Replacing an exponential by a rational function for a Gaussian well in five dimensions

(a) A particle in five dimensions has H = −∇² + V with V = −150e^(−r²) (ħ²/2m = 1). E₀ is its lowest energy with angular momentum ℓ = 2. Enclose E₀ using only rational arithmetic for the lower bound.
(b) As in (a), with ℓ = 3.

Bounds are rounded outwards (lower ones down, upper ones up). Gaps and percentages come from the rounded numbers as printed.

(a) Writing ψ = r²Yf(r), with Y a spherical harmonic, makes f a radial function in 9 dimensions, with ∇²f = f″ + 8f′/r and weight r⁸.

For real W(r), integrating ‖f′ + Wf‖² by parts gives H = A†A + U, with A = d/dr + W and U = V + div W − W², where div W = W′ + 8W/r (it is enough to treat f that vanish near r = 0). As A†A ≥ 0, E₀ ≥ inf U, and a number lies under U if the difference can be written with no negative term. Cutting the series of e^(r²) makes the well deeper, so V may be replaced by a rational function under it.

With V ≥ −150/(1 + r²) and W = 20r/(r² + 2),
  div W − W² = −20(13r² − 18)/(r² + 2)²
  (r² + 1)(r² + 2)²(U + 64) = 64r⁶ − 90r⁴ + 12r² + 16 = 64r²(r² − 7/8)² + 22(r² − 37/44)² + 39/88 ≥ 0
so E₀ ≥ −64.

With V ≥ −150/(1 + r² + r⁴/2) and W = 22r/(r² + 2),
  div W − W² = −66(5r² − 6)/(r² + 2)²
  (r² + 2)²(r⁴ + 2r² + 2)(U + 167/3) = 167r⁸/3 + 4r⁶ + 646r⁴/3 − 532r²/3 + 112/3 = (2527/12)(r² − 8/19)² + 167r⁸/3 + 4r⁶ + 19r⁴/4 ≥ 0
so E₀ ≥ −167/3 > −55.67.

With V ≥ −150/(1 + r² + r⁴/2 + r⁶/6) and W = 23r/(r² + 2),
  div W − W² = −46(8r² − 9)/(r² + 2)²
  (r² + 2)²(r⁶ + 3r⁴ + 6r² + 6)(U + 272/5) = 272r¹⁰/5 + 64r⁸/5 + 2534r⁶/5 + 2094r⁴/5 − 3564r²/5 + 948/5 = (r² − 1/2)²(272r⁶/5 + 336r⁴/5 + 2802r²/5 + 3261/20) + (15987/20)(r² − 63/146)² ≥ 0
so E₀ ≥ −272/5 = −54.4.

Upper bound. With the true V, f = e^(−ar²/2) has ⟨H⟩ = 9a/2 − 150(a/(a + 1))^(9/2), least near a = 9.23. For a = 9, E₀ ≤ 81/2 − 150(9/10)^(9/2) < −52.86.

So −54.40 ≤ E₀ ≤ −52.86, a gap of 3.7% of the kinetic energy (41.2). Numerically (uncertified) E₀ ≈ −53.055. On the same scale the lower bounds −64.00, −55.67 and −54.40 miss it by 27%, 6.3% and 3.3%, and the upper by 0.47%.

(b) Writing ψ = r³Yf(r), with Y a spherical harmonic, makes f a radial function in 11 dimensions, with ∇²f = f″ + 10f′/r and weight r¹⁰.

For real W(r), integrating ‖f′ + Wf‖² by parts gives H = A†A + U, with A = d/dr + W and U = V + div W − W², where div W = W′ + 10W/r (it is enough to treat f that vanish near r = 0).

With V ≥ −150/(1 + r²) and W = 19r/(r² + 2),
  div W − W² = −38(5r² − 11)/(r² + 2)²
  (r² + 1)(r² + 2)²(U + 50) = 50r⁶ − 90r⁴ + 28r² + 18 = (r² − 1)²(50r² + 59/6) + (1/6)(r² − 7)² ≥ 0
so E₀ ≥ −50.

With V ≥ −150/(1 + r² + r⁴/2) and W = 22r/(r² + 2),
  div W − W² = −22(13r² − 22)/(r² + 2)²
  (r² + 2)²(r⁴ + 2r² + 2)(U + 192/5) = 192r⁸/5 − 278r⁶/5 + 748r⁴/5 − 948r²/5 + 376/5 = (r² − 3/4)²(192r⁴/5 + 2r² + 131) + 231r²/40 + 121/80 ≥ 0
so E₀ ≥ −192/5 = −38.4.

With V ≥ −150/(1 + r² + r⁴/2 + r⁶/6) and W = 23r/(r² + 2),
  div W − W² = −46(7r² − 11)/(r² + 2)²
  (r² + 2)²(r⁶ + 3r⁴ + 6r² + 6)(U + 183/5) = 183r¹⁰/5 − 329r⁸/5 + 1726r⁶/5 + 1116r⁴/5 − 3696r²/5 + 1572/5 = r²(r² − 2/3)²[(183/5)(r² − 8/3)² + 891r²/5 + 46] + (5752/9)(r² − 7/10)² + 2624r²/135 + 278/225 ≥ 0
so E₀ ≥ −183/5 = −36.6.

Upper bound. With the true V, f = e^(−ar²/2) has ⟨H⟩ = 11a/2 − 150(a/(a + 1))^(11/2), least near a = 8.55. For a = 9, E₀ ≤ 99/2 − 150(9/10)^(11/2) < −34.52.

So −36.60 ≤ E₀ ≤ −34.52, a gap of 4.5% of the kinetic energy (46.5). Numerically (uncertified) E₀ ≈ −34.889. On the same scale the lower bounds −50.00, −38.40 and −36.60 miss it by 32%, 7.6% and 3.7%, and the upper by 0.79%.